Effective mass along ∇x from the ground state's density, in a body-centred tetragonal lattice with space group I4̄2m

In the infinite continuum, H = −∇² + (∇²√ρ)/√ρ has ground state √ρ, where

ρ = 1 + 0.3 C₁ − 0.4 C₂
C₁ = cos x cos z + cos y cos z
C₂ = sin 2x sin y sin z + sin x sin 2y sin z

The coordinates are the phases of the reciprocal basis vectors, in which ∇² = ∂x² + ∂y² + 0.75∂z². For small k along ∇x the lowest band is φ|k|². Bound φ = m/m*, which is also a mean-field condensate's superfluid fraction at this density.

Bounds are rounded outwards (lower ones down, upper ones up). Percentages come from the printed numbers.

For periodic u, the state √ρ exp(iκ(x + u)) has energy κ²J, where J = ⟨ρ|∇(x + u)|²⟩ is a mean over the cell. The best u is exact to order κ², so φ = min J. Subdividing the cell proves 0.28 ≤ ρ ≤ 1.72, so φ ≥ 0.28. By Cauchy–Schwarz, any conserved current also gives a lower bound. A uniform one gives φ ≥ 1/⟨1/ρ⟩ ≥ 0.89, and straight streamlines (Leggett) the mean of each line's harmonic mean, φ ≥ 0.92. At fixed x, ρ averages to 1, so no u(x) improves on φ ≤ 1.

Any u has a residual r = ∇·ρ∇(x + u), and correcting it would lower J by exactly ⟨r (−∇·ρ∇)⁻¹ r⟩. Replacing ρ there by its extremes puts the minimum between J − R/0.28 and J − R/1.72, where R = ⟨r (−∇²)⁻¹ r⟩. These 24 waves are needed, with −∇²f = tf:

wave | t | mean square
f₁ = sin x cos z | 1.75 | 1/4
f₂ = cos 2x sin y sin z | 5.75 | 1/8
f₃ = cos x sin 2y sin z | 5.75 | 1/8
f₄ = sin x cos y | 2 | 1/4
f₅ = sin 2x | 4 | 1/2
f₆ = cos x sin y sin 2z | 5 | 1/8
f₇ = sin x cos y cos 2z | 5 | 1/8
f₈ = sin 2x cos 2z | 7 | 1/4
f₉ = sin 2y sin 2z | 7 | 1/4
f₁₀ = sin 3x cos y | 10 | 1/4
f₁₁ = sin x cos 3y | 10 | 1/4
f₁₂ = cos 2x sin 2y sin 2z | 11 | 1/8
f₁₃ = cos 3x sin y sin 2z | 13 | 1/8
f₁₄ = sin 3x cos y cos 2z | 13 | 1/8
f₁₅ = cos x sin 3y sin 2z | 13 | 1/8
f₁₆ = sin x cos 3y cos 2z | 13 | 1/8
f₁₇ = sin 4x | 16 | 1/2
f₁₈ = sin 3x cos 3y | 18 | 1/4
f₁₉ = sin 4x cos 2z | 19 | 1/4
f₂₀ = sin 4x cos 2y | 20 | 1/4
f₂₁ = sin 2x cos 4y | 20 | 1/4
f₂₂ = sin 3x cos 3y cos 2z | 21 | 1/8
f₂₃ = sin 4x cos 2y cos 2z | 23 | 1/8
f₂₄ = sin 2x cos 4y cos 2z | 23 | 1/8

∇x·∇C₁ = −f₁ and ∇x·∇C₂ = 2 f₂ + f₃. So u = 0 has r = −0.3 f₁ − 0.8 f₂ − 0.4 f₃ and R = 0.3²×(1/4)/1.75 + 0.8²×(1/8)/5.75 + 0.4²×(1/8)/5.75 ≈ 0.03025, giving 0.891 ≤ φ ≤ 0.983, which gains nothing from below. Next vary u in f₁, f₂ and f₃.

−∇·(C₁∇f₁) = (1/2) f₄ + (1/2) f₅ + (5/4) f₇ + (7/8) f₈
−∇·(C₂∇f₁) = (1/8) f₆ + (3/8) f₉ − (7/8) f₁₂ − (9/8) f₁₃
−∇·(C₁∇f₂) = (9/8) f₆ + (15/8) f₁₂ + (17/8) f₁₃
−∇·(C₂∇f₂) = −(1/8) f₄ + (5/16) f₇ + (5/8) f₁₀ + (5/8) f₁₁ − (13/16) f₁₄ − (13/16) f₁₆ + f₁₇ − (9/8) f₁₈ − (19/16) f₁₉ − (5/4) f₂₀ + (21/16) f₂₂ + (23/16) f₂₃
−∇·(C₁∇f₃) = (9/8) f₆ + (11/8) f₉ + (15/8) f₁₂ + (17/8) f₁₅
−∇·(C₂∇f₃) = (1/8) f₄ + (1/4) f₅ − (5/16) f₇ − (7/16) f₈ + (5/8) f₁₀ − (5/8) f₁₁ − (13/16) f₁₄ + (13/16) f₁₆ − (9/8) f₁₈ − (5/4) f₂₁ + (21/16) f₂₂ + (23/16) f₂₄

With coefficients c₁, c₂ and c₃, J = 1 + 0.15 c₁ + 0.2 c₂ + 0.1 c₃ + 0.4375 c₁² + 0.71875 c₂² + 0.71875 c₃². Near its minimum, u = −0.17 f₁ − 0.14 f₂ − 0.07 f₃ has J ≈ 0.96975 and
r = −0.0025 f₁ + 0.005 f₂ + 0.0025 f₃ + 0.029 f₄ + 0.0185 f₅ + 0.062375 f₆ + 0.055 f₇ + 0.056875 f₈ + 0.003375 f₉ − 0.0525 f₁₀ − 0.0175 f₁₁ + 0.177625 f₁₂ + 0.16575 f₁₃ + 0.06825 f₁₄ + 0.044625 f₁₅ + 0.02275 f₁₆ − 0.056 f₁₇ + 0.0945 f₁₈ + 0.0665 f₁₉ + 0.07 f₂₀ + 0.035 f₂₁ − 0.11025 f₂₂ − 0.0805 f₂₃ − 0.04025 f₂₄.
Then R ≈ 0.00168 (its largest parts being 21% from f₁₂, 16% from f₁₃ and 7.4% from f₁₈), so 0.9637 ≤ φ ≤ 0.9688. The best u has the symmetry of ∇x·∇ρ, and all such waves up to a cutoff give:

symmetrized waves in u | J ≤ | φ ≥ | φ ≤ | width/(1 − φ) | time
10 with t ≤ 5.75 | 0.9695 | 0.9644 | 0.9687 | 13% | 1 ms
25 with t ≤ 11.75 | 0.9689 | 0.9656 | 0.9684 | 8.7% | 0.9 ms
57 with t ≤ 20 | 0.96801 | 0.96727 | 0.96789 | 1.9% | 1 ms
130 with t ≤ 35.75 | 0.967789 | 0.967694 | 0.967773 | 0.24% | 3 ms
294 with t ≤ 61.75 | 0.9677567 | 0.9677494 | 0.9677556 | 0.019% | 6 ms
442 with t ≤ 81.75 | 0.9677547 | 0.9677529 | 0.9677544 | 0.0047% | 11 ms

So 1.0333200 ≤ m*/m ≤ 1.0333217. Second order in ρ − 1 gives 1 − 0.03025, which is provably too high, by about 6.2% of 1 − φ. Along ∇z, φ lies in [0.9735, 0.9736], so that direction is lighter.

Changing the modulation gives:

ρ | second order | certified φ
1 + 0.15 C₁ − 0.2 C₂ | 0.9924 | [0.9923, 0.9924]
1 − 0.4 C₂ | 0.9826 | [0.9819, 0.9820]
1 + 0.3 C₁ | 0.9871 | [0.9867, 0.9868]